Stability against breakup of charges (−1, +3, −1, −2) of masses (10, 2, 1.5, 1) in a plane

Four point charges move in a continuous plane, with H = Σ pᵢ²/2mᵢ + Σᵢ<ⱼ qᵢqⱼ/rᵢⱼ and ħ = 1. Particles 1 to 4 have charges −1, +3, −1, −2 and masses 10, 2, 1.5, 1. E is the bottom of the spectrum, at zero total momentum. Labels such as 12 name groups of particles. Is there a bound state, and by how much?

All bounds are rounded outwards (lower ones down, upper ones up). Percentages come from the printed numbers and, except the first trial function's, are rounded down.

By the HVZ theorem the continuum starts at the lowest breakup into two fragments. A trial energy proves binding only against lower bounds on those. A fragment with no attraction counts as 0, and a pair with attraction −g/r and ν = 1/mᵢ + 1/mⱼ has −2g²/ν. Triples are bounded below by a verified local energy (Barta) or by their pairs. Upper bounds come from Gaussians or from their own breakups. Rounded outwards:
12: g = 3, ν = 0.6, energy −30
23: g = 3, ν = 7/6, energy [−15.429, −15.428]
24: g = 6, ν = 1.5, energy −48
123: [−40.116, −39.846], at least 32% below its pair 12
124: [−60.898, −60.657], at least 26% below its pair 24
234: [−51.628, −51.436], at least 7.1% below its pair 24

The breakups are:
fragments | their charges | energy
124 + 3 | 0, −1 | [−60.898, −60.657]
234 + 1 | 0, −1 | [−51.628, −51.436]
13 + 24 | −2, +1 | −48
123 + 4 | +1, −2 | [−40.116, −39.846]
12 + 34 | +2, −3 | −30
14 + 23 | −3, +2 | [−15.429, −15.428]
134 + 2 | −4, +3 | 0
The lowest is 124 + 3.

A first trial function is exp(−Σ aᵢⱼrᵢⱼ²), with a₁₂ = 27, a₂₃ = 0.070, a₂₄ = 18 and the rest zero. Its kinetic energy is Σaν ≈ (27 × 0.6 + 0.070 × 7/6 + 18 × 1.5) ≈ 43.3. Each ⟨1/r⟩ is √(2π/Ω), where Ω is the pair's resistance in a network of conductances aᵢⱼ: Ω₁₂ = 0.03704, Ω₁₃ = 14.32, Ω₁₄ = 0.09259, Ω₂₃ = 14.29, Ω₂₄ = 0.05556, Ω₃₄ = 14.34. The potential energy is −3 × 13.02 + 0.6624 + 2 × 8.238 − 3 × 0.6631 − 6 × 10.63 + 2 × 0.6619 ≈ −86.4. The total, about −43.1, is 29% short of −60.898.

Sums of such Gaussians, with every aᵢⱼ locally optimized as a random search adds terms, under a growing cap on their widths, give in ball arithmetic the upper bounds U. Margins are relative, and rounded down.
Gaussians | U | margin below −60.898 | below −60.657 (no proof) | seconds
1 | −44.3 | −27.3% | −27.0% | 0.08
3 | −56.3 | −7.56% | −7.19% | 0.3
8 | −59.9 | −1.64% | −1.25% | 0.8
20 | −60.608 | −0.477% | −0.0808% | 1.9
60 | −60.705 | −0.317% | 0.0791% | 3.6
200 | −60.747 | −0.248% | 0.148% | 11

The best U is 0.090 below the fragments' own upper bound, but two upper bounds prove nothing. Binding stays unproved until 124 + 3 can be shown to lie above −60.747. A separate splitting of H into triples gives E ≥ −62.59, so the binding energy is at most 1.94.

In the last trial state (⟨1/r⟩ is rounded so as to raise the energy, and ⟨r⟩ is uncertified):
pairs | qᵢqⱼ | ⟨1/r⟩ | ⟨r⟩ | ⟨r⟩ of the pair alone
12 | −3 | 17.734 | 0.118 | 0.100
13 | +1 | 1.9880 | 1.25 | –
14 | +2 | 8.9294 | 0.184 | –
23 | −3 | 2.2297 | 1.25 | 0.194
24 | −6 | 14.183 | 0.145 | 0.125
34 | +2 | 1.8252 | 1.27 | –